Saturation field of competing exchange on the square-octagon lattice with centred octagons, J = (−3, 1, 1)

Spins 1/2 sit on the infinite square-octagon lattice with centred octagons. Its 2D cell has five sites (A, B1 to B4), and B4(1,0) is B4 shifted by (1,0) cells. Each cell's 14 bonds form three symmetry classes:
class 1, J₁ = −3: B1–B2, B1–B4(1,0), B2–B3(0,1), B3–B4(1,−1) (making squares)
class 2, J₂ = 1: B1–B3, B2–B4 (making dimers)
class 3, J₃ = 1: A–B1, A–B1(−1,0), A–B2, A–B2(0,−1), A–B3, A–B3(−1,0), A–B4, A–B4(0,−1) (spokes, making a connected net)
H = Σ J Sᵢ·Sⱼ − h Σ Sᶻᵢ counts each bond once, with ħ = 1. Bound h*, the least h at which the fully polarized state is a ground state.

Bounds are rounded outwards (lower ones down, upper ones up), and a tiny safety margin can shift even round values. Gaps come from the printed bounds.

Let p₁, p₂, p₃ average the singlet projector Π = 1/4 − S·S by class, and n average ν = 1/2 − Sᶻ. A cell's energy exceeds the polarized state's by 12p₁ − 2p₂ − 8p₃ + 5hn. Since 0 ≤ Πᵢⱼ ≤ νᵢ + νⱼ, and the antiferromagnetic couplings sum to 8 at A and 3 at B1, h* ≤ 8.

Give a magnon, or one flipped spin, the amplitudes u = 4, −1, −1, −1, −1 on A, B1, B2, B3, B4 in every cell. A bond's Π is then (Δu)²/2, and by class Σ(Δu)² is 0, 0 and 8 × 5² = 200. So h* ≥ 200/(2 × 20) = 5.

A search for compact bound states of two, three or four magnons found none that beats one magnon.

Spread the coefficients of 12p₁ − 2p₂ − 8p₃ + 5hn over a cluster to make an operator W, perhaps with added terms whose weights cancel over equivalent places. If W ≥ 0, then summing its symmetry copies shows that no state lies below the polarized one, so h* ≤ h. Here is one of 12 clusters tried with tuned weights, the best trade-off of bound and simplicity in its size range:
I, a triangle with two of its nine neighbours: A, B1, B3, B4(1,0), B4(1,−1)
The table has the best h at which a search by Newton's method certified each, to 0.001, with the number of free weights in brackets.
cluster | sites | equal weights | tuned weights | added pair terms | added three-site terms | gap relative to 5.000 | seconds
I | 5 | 5.478 | 5.001 (1) | none free | none free | 0.020% | 0.3

At h = 5.01, number the sites of I from 1 to 5 and share out these weights evenly:
Π, class 1, total 12: 12 over 2–4, 3–5
Π, class 2, total −2: −2 over 2–3
Π, class 3, total −8: −8 over 1–2, 1–3
ν, A sites, total 5.01: 5.01 over 1
ν, B sites, total 20.04: 20.04 over 2, 3; 0 over 4, 5
With 1 to 5 flipped spins, W's lowest levels are 0.010, 2.0, 4.2, 13, 25. Interval Cholesky factorization proves W ≥ 0.0099 outside the polarized state, where it vanishes, so h* ≤ 5.01. The table's 5.001 comes from a separate certificate at that h, with the weights tuned to seven decimals.

The best upper bound is the table's entry for I with tuned weights, whose certificate isn't printed. So 5.000 ≤ h* ≤ 5.001. The two sides are only 0.001 apart.